Moment hierarchy for a compass-type model on a five-coordinated cubic net, K = (1, 0.5)

Spins 1/2 with Pauli matrices σ = (X, Y, Z) sit on an infinite five-coordinated cubic net. Its 3D cell has six sites (A1 to A6), and A3(−1,0,−1) is A3 shifted by (−1,0,−1) cells. Each cell's 15 bonds form two symmetry classes:
class 1, K₁ = 1: x-bonds A1–A3(−1,0,−1), A2–A4, A5–A6 (making dimers)
class 2, K₂ = 0.5: y-bonds A1–A2, A1–A4, A1–A5(−1,−1,−1), A1–A6(0,0,−1), A2–A3, A2–A5(0,−1,−1), A2–A6(0,−1,−1), A3–A4, A3–A5(0,−1,0), A3–A6(1,0,0), A4–A5, A4–A6 (making a connected net)
H = Σ K σᵞᵢσᵞⱼ counts each bond once. Here γ is the bond's own axis. Bound the ground-state energy per site, e.

Bounds and proved ranges are rounded outwards (lower ends down, upper ends up). Gaps and percentages come from the printed numbers.

Let k₁, k₂ be the means of ⟨σᵞσᵞ⟩ over each class. Then e = 0.5 k₁ + k₂. Squares give a first bound. Products are symmetrized, so that anticommuting strings cancel, and a string outside H is bounded by ±1.
Call A1 site 0 and A3(−1,0,−1), A2, A4, A6(0,0,−1), A5(−1,−1,−1) sites 1 to 5, with T₁ = X₀X₁ and T₂ = Y₀Y₂+Y₀Y₃+Y₀Y₄+Y₀Y₅. For V = 2.2 + T₁ + 0.5 T₂,
  0 ≤ V² = 4.84 + 4.4 T₁ + 2.2 T₂ + T₁² + T₁T₂ + 0.25 T₂².
On average T₁ = k₁, T₂ = 4k₂, T₁² = 1, T₁T₂ = 0 and T₂² ≤ 16, so 4.4 k₁ + 8.8 k₂ ≥ −9.84.
Multiplying by 5/44 gives e ≥ −1.1182.

Any state bounds e from above. These repeat a unit along the given cell vectors, perhaps with commuting or disjoint gates on top, so that interval arithmetic can evaluate them on the infinite lattice.
optimized unit | repeated by | e ≤
twelve unentangled spins | (1,1,0) (1,0,1) (0,1,1) | −1 + 10⁻⁶
twelve spins with 30 commuting gates exp(−iθSᶻSᶻ), one a bond, in local axes | (1,1,0) (1,0,1) (0,1,1) | −1.0625 + 10⁻⁶
one 12-site cluster | (1,1,0) (1,0,1) (0,1,1) | −1.0626
one 12-site cluster joined by three 4-site gates | (1,1,0) (1,0,1) (0,1,1) | −1.0628

The matrix ⟨P†Q⟩ over any list of operators is positive semidefinite in every state. A ground state averaged over symmetries keeps its energy, so entries can be equated under translations and 24 point operations, and many vanish or coincide by spin symmetries and time reversal. Optimizing over the remaining entries, or moments, is a semidefinite program, whose dual certificate is verified in interval arithmetic. The list is centred on A1, with 1 included, and reach is the sum of an operator's sites' distances from the centre, in bonds. For example, with A1, A3(−1,0,−1), A2, A4 as sites 0 to 3, the matrix's real part includes
P \ Q | X₀ | X₁ | iZ₀Y₂ | iZ₀Y₃
X₀ | 1 | k₁ | k₂ | k₂
X₁ | k₁ | 1 | 0 | 0
iZ₀Y₂ | k₂ | 0 | 1 | ⟨Y₂Y₃⟩
iZ₀Y₃ | k₂ | 0 | ⟨Y₂Y₃⟩ | 1

rung | operators added (how many) | moments | e ≥ | relative gap to −1.0628 | uncertified k₁, k₂ | seconds
1 | X, Y, Z to reach 1 (18); H's own bond strings to reach 1 (5) | 7 | −1.1181 | 5.2% | −0.45, −0.89 | <0.1
2 | X, Y, Z to reach 4 (306); H's own bond strings to reach 6 (88) | 331 | −1.1181 | 5.2% | −0.45, −0.89 | 0.2
3 | other Pauli strings on bonds to reach 5 (528) | 553 | −1.0684 | 0.53% | −0.27, −0.93 | 0.5
4 | products of spins two steps apart to reach 3 (306) | 1019 | −1.0671 | 0.40% | −0.27, −0.93 | 1
5 | three-spin products to reach 2 (270) | 1342 | −1.0639 | 0.10% | −0.26, −0.93 | 2
6 | H's own bond strings to reach 8 (196); other Pauli strings on bonds to reach 6 (704); products of spins two steps apart to reach 5 (1161); three-spin products to reach 5 (1431) | 4481 | −1.0633 | 0.047% | −0.26, −0.94 | 44
Three-spin products live on connected triples.

Starting from rung 5's −1.0639, each group of operators is either dropped or extended by one shell, and the extensions' gains were used to choose rung 6:
operators | e ≥ if dropped | next reach (how many) | moments | e ≥ if extended
X, Y, Z | −1.0639 | 5 (549) | 1779 | −1.0639
H's own bond strings | −1.0643 | 7 (157) | 1782 | −1.0637
other Pauli strings on bonds | −1.0639 | 6 (704) | 1464 | −1.0638
products of spins two steps apart | −1.0639 | 4 (729) | 1876 | −1.0636
three-spin products | −1.0671 | 3 (675) | 1501 | −1.0636

Rung 6 raises the −1.1182 worked out above to −1.0633, with a separate certificate that isn't printed. So −1.0633 ≤ e ≤ −1.0628. Diagonalizing 12 sites with periods (1,1,0) (1,0,1) (0,1,1) gives an uncertified −1.0641, which the lower bound rules out for the infinite lattice. Minimizing and maximizing a mean under rung 5 and e ≤ −1.0628 bounds it too.
symmetry-averaged mean | rung 6, uncertified | best trial state | proved range
k₁ | −0.256 | −0.253 | −0.295 to −0.227
k₂ | −0.935 | −0.936 | −0.950 to −0.915

At other values of K₂, rung 5 and a state with commuting gates, its repeating unit and angles chosen afresh for each row, give these bounds, beside the rung's uncertified means:
K₂ | e ≥ | e ≤ | relative gap | k₁ | k₂
−0.1 | −0.5104 | −0.5062 | 0.83% | −0.98 | 0.11
0.1 | −0.5104 | −0.5062 | 0.83% | −0.98 | −0.11
0.3 | −0.7098 | −0.7041 | 0.81% | −0.45 | −0.80
0.7 | −1.4452 | −1.4446 | 0.042% | −0.18 | −0.97
0.9 | −1.8350 | −1.8347 | 0.016% | −0.14 | −0.98
1.3 | −2.6242 | −2.6240 | 0.0076% | −0.10 | −0.99